Bounds on the magnetization of the ionic Hubbard model on the two-leg ladder with flux π at n = 1/2

Spin-½ electrons move on an infinite one-dimensional lattice with sites A, B, C and D in each cell. Each cell's bonds, with the far end's cell offset in brackets, are of two types:
  α: A–C, C–A(1), with t = 1; B–D, D–B(1), with t = −1
  β (rungs): A–B, C–D, with t = 0.7
Each site has three bonds.

  H = −Σ_bonds t T_ij + Σ_sites [U d_i + ε n_i],

with T_ij = Σ_σ (c†_iσ c_jσ + h.c.), n_i = n_i↑ + n_i↓ and d_i = n_i↑ n_i↓. Here U = 3; ε = 0.5 on A and D; ε = −0.5 on B and C. There are n = 1/2 electrons per site, or 2 per cell. Let m be twice the total Sᶻ per site, and e(m) the lowest energy per site at that m. How large can m be in a ground state, with and without a field term −b m?

Bounds are rounded outwards (lower ones down, upper ones up), and the lines' intercepts down. Percentages come from the printed numbers, and the percentage of saturation is rounded up.

Lower bounds come from Anderson's argument. In a symmetry-averaged state equivalent terms have equal means, so one cell of H − μ Σ n_i − 2bSᶻ has the same mean as any cluster operator h with the same total coefficient for each type of term. That mean is at least the lowest level of h over all particle numbers. The equivalent sites are A ~ D and B ~ C. Symmetries may change signs of c, so within a type a hopping on a bond of opposite t counts with a minus sign. The coefficients are optimized on the sites A0 C0 D0 A1, and then on A0 B0 C0 D0 A1 B1 C1, there with T_ij and S_i·S_j allowed on further pairs (S_i the spin at i), in 4 s a point. Sites are named by position, so B1 is site B of cell 1. Upper bounds are from matrix-product states of bond dimension up to 56. The gap between the two is given relative to the energy 0.625 that the lowest trial state gains over uncorrelated sites, filled at random so as to minimize just the on-site terms. These have energy −0.250.

At m = 1/8, with sites numbered from 1 as listed, the coefficients on four sites, at μ = −1.45 and b = 0.49, round to
  h = −4(T_12 + T_24)/2 − 1.4 T_23 + 4.49(d_1 + d_4)/2 + 1.51 d_3 + 6 d_2 + 3.03(n_1 + n_4)/2 + 0.87 n_3 + 1.9 n_2 − 1.14(Sᶻ_1 + Sᶻ_4)/2 − 0.82 Sᶻ_3 − 1.96 Sᶻ_2.
With 0, 1, 2, … electrons the lowest levels are about 0.00, −2.174, −2.175, −1.26, 0.56, 3.44, 7.11, 13.20, 23.60. The proved minimum gives e ≥ [−2.1755 − 1.45 × 2 + 0.49 × 0.5]/4 ≥ −1.208.

At m = 3/8, the coefficients on four sites, at μ = −0.63 and b = 1.13, round to
  h = −4(T_12 + T_24)/2 − 1.4 T_23 + 5.99(d_1 + d_4)/2 + 0.01 d_3 + 6 d_2 + 1.59(n_1 + n_4)/2 + 0.67 n_3 + 0.26 n_2 − 3.18(Sᶻ_1 + Sᶻ_4)/2 − 1.34 Sᶻ_3 − 4.52 Sᶻ_2.
The levels are about 0.00, −4.311, −4.311, −4.311, −3.78, −1.71, 2.23, 6.87, 17.04. The proved minimum gives e ≥ [−4.3106 − 0.63 × 2 + 1.13 × 1.5]/4 ≥ −0.969.

The table's other lower bounds, including all those on 7 sites, come from separate certificates that are not shown. Unless stated otherwise, what follows uses the better lower bound in each row. Full polarization is m = 1/2. Each certificate holds at every m, as a line of slope b below e(m).
m | lower bound, 4 sites | lower bound, 7 sites | upper bound | gap | the better bound's line
0 | −1.229 | −0.966 | −0.875 | 15% | −0.966
1/8 | −1.208 | −0.946 | −0.863 | 13% | −0.971 + 0.198m
1/6 | −1.183 | −0.937 | −0.863 | 12% | −0.973 + 0.212m
1/4 | −1.109 | −0.918 | −0.849 | 11% | −0.98 + 0.247m
1/3 | −1.016 | −0.895 | −0.833 | 9.9% | −1.001 + 0.317m
3/8 | −0.969 | −0.881 | −0.821 | 9.6% | −1.016 + 0.36m
1/2 | −0.828 | −0.828 | −0.795 | 5.3% | –
At full polarization any large enough b will do, so no line is listed.

Without a field, no line may lie above a trial energy at the ground state's m. Here the state with m = 0 reaches −0.875, so m ≤ (−0.875 + 1.016)/0.36 ≤ 0.40. That is 80% of saturation at most. By convexity and spin reversal e(0) is the minimum, so full polarization costs at least −0.828 + 0.875 = 0.047 and at most −0.795 + 0.966 = 0.171 per site. To beat the state with m = 1/6, saturation needs b ≥ (−0.828 + 0.863)/(1/3) ≥ 0.105.

Convexity also brackets the field that holds a given m between chords (lower limits under 0.01 are left out):
  m = 1/8: b ≤ (−0.795 + 0.946)/0.375 ≤ 0.41
  m = 1/6: b ≤ (−0.795 + 0.937)/(1/3) ≤ 0.43
  m = 1/4: b ≤ (−0.795 + 0.918)/0.25 ≤ 0.50
  m = 1/3: b ≤ (−0.795 + 0.895)/(1/6) ≤ 0.60
  m = 3/8: b ≤ (−0.795 + 0.881)/0.125 ≤ 0.69